Gap of an XYZ ferromagnet at its factorizing field on the Lieb lattice

Spins ½ sit on the Lieb lattice (each corner site has 4 neighbours; each edge site has 2 neighbours). H sums a term h over the bonds: P + (3/2)Q, where P projects on |↑↑⟩ − 2|↓↓⟩ and Q on the singlet. Bound the least nonzero level Δ in the limit of large tori.

All bounds are rounded outwards (lower ones down, upper ones up). The percentage width comes from the printed bounds.

In Pauli matrices, h = 5/8 − (23/40)XX′ − (7/40)YY′ − (1/8)ZZ′ − (3/20)(Z + Z′). The two uniform products of |↑⟩ ± (√2/2)|↓⟩ have zero energy, and overlap by 1/3 per site.

Upper bounds. Call one ground state's spin 0 and the orthogonal spin 1. Then h gives 01 the energy 23/20 and 11 the energy 1/5, with amplitude −7/20 for 01 ↔ 10 and −√2/5 for 01 ↔ 11. Waves of a few flips become orthogonal to both ground states on large tori. One flip spread evenly over all sites costs 8/3 × 4/5 = 32/15. The normalized uniform waves of one flip on corner sites, one flip on edge sites and two on bonds have the matrix [[23/5,−7√2/10,−2√2/5], [−7√2/10,23/10,−2/5], [−2√2/5,−2/5,24/5]], whose lowest level gives Δ ≤ 1.83. The best one-flip Bloch wave found gives Δ ≤ 1.94. Bloch waves of all configurations within 1, 2 moves of one flip (7, 23 per cell, 0.02 s) give 1.83, 1.80, and 93.4% of the best one's weight is on single flips. Allowing up to 5 moves gains nothing in the first 3 digits.

Lower bounds come from H² ≥ γH. In H², products of disjoint bonds are ≥ 0, and adjacent ones obey {h,h′} ≥ −c(h + h′), with c set by the worse parity sector of three spins:
on ↓↑↑, ↑↓↑, ↑↑↓, ↓↓↓: h + h′ = [[19,−15,0,−8], [−15,30,−15,0], [0,−15,19,−8], [−8,0,−8,32]]/20, {h,h′} = [[120,−285,289,−248], [−285,450,−285,240], [289,−285,120,−248], [−248,240,−248,512]]/400, c = 169/380
Also h ≤ h² ≤ (3/2)h. So each bond is left with γ = 1 − 4 × 169/380 ≈ −0.78, which proves nothing.

Knabe's argument squares the star of bonds at each site, which counts each adjacent pair once and each h² twice. The star of 4 at corner sites has gap ≥ 0.86 (a root of 400x⁴ − 4760x³ + 18937x² − 28338x + 13176) and the star of 2 at edge sites has gap (69 − √1401)/40 ≥ 0.789. Then each bond is left with γ = 0.86 + 0.789 − 3/2, and Δ ≥ 0.149.
The octagons of bonds have gap ≥ 1.06. Square each instead, with weight 1/2 so that no product is overcounted, correct the count of h², and pay c for the adjacent pairs left over. Then each bond is left with γ = 1 × 1.06 − 2 × 169/380, and Δ ≥ 81/475.

A semidefinite program instead splits H² − γH, sharing out its nearby products and each P and Q among clusters so that every cluster's operator is ≥ 0:
clusters added | shapes so far | unknown weights | Δ ≥ | seconds
three connected sites | 2 | 4 | fails (≈ −0.38) | 0.01
a site with its neighbours and all their mutual bonds | 3 | 7 | 0.528 | 0.05
loops of 8 sites | 4 | 15 | 1.00 | 0.6
all connected sets of 4 | 6 | 27 | 1.00 | 0.5
all connected sets of 5 | 11 | 69 | 1.22 | 0.5
Without the products of disjoint bonds, the last row would give 0.542.

So 1.22 ≤ Δ ≤ 1.80, a width of 32% of the upper bound.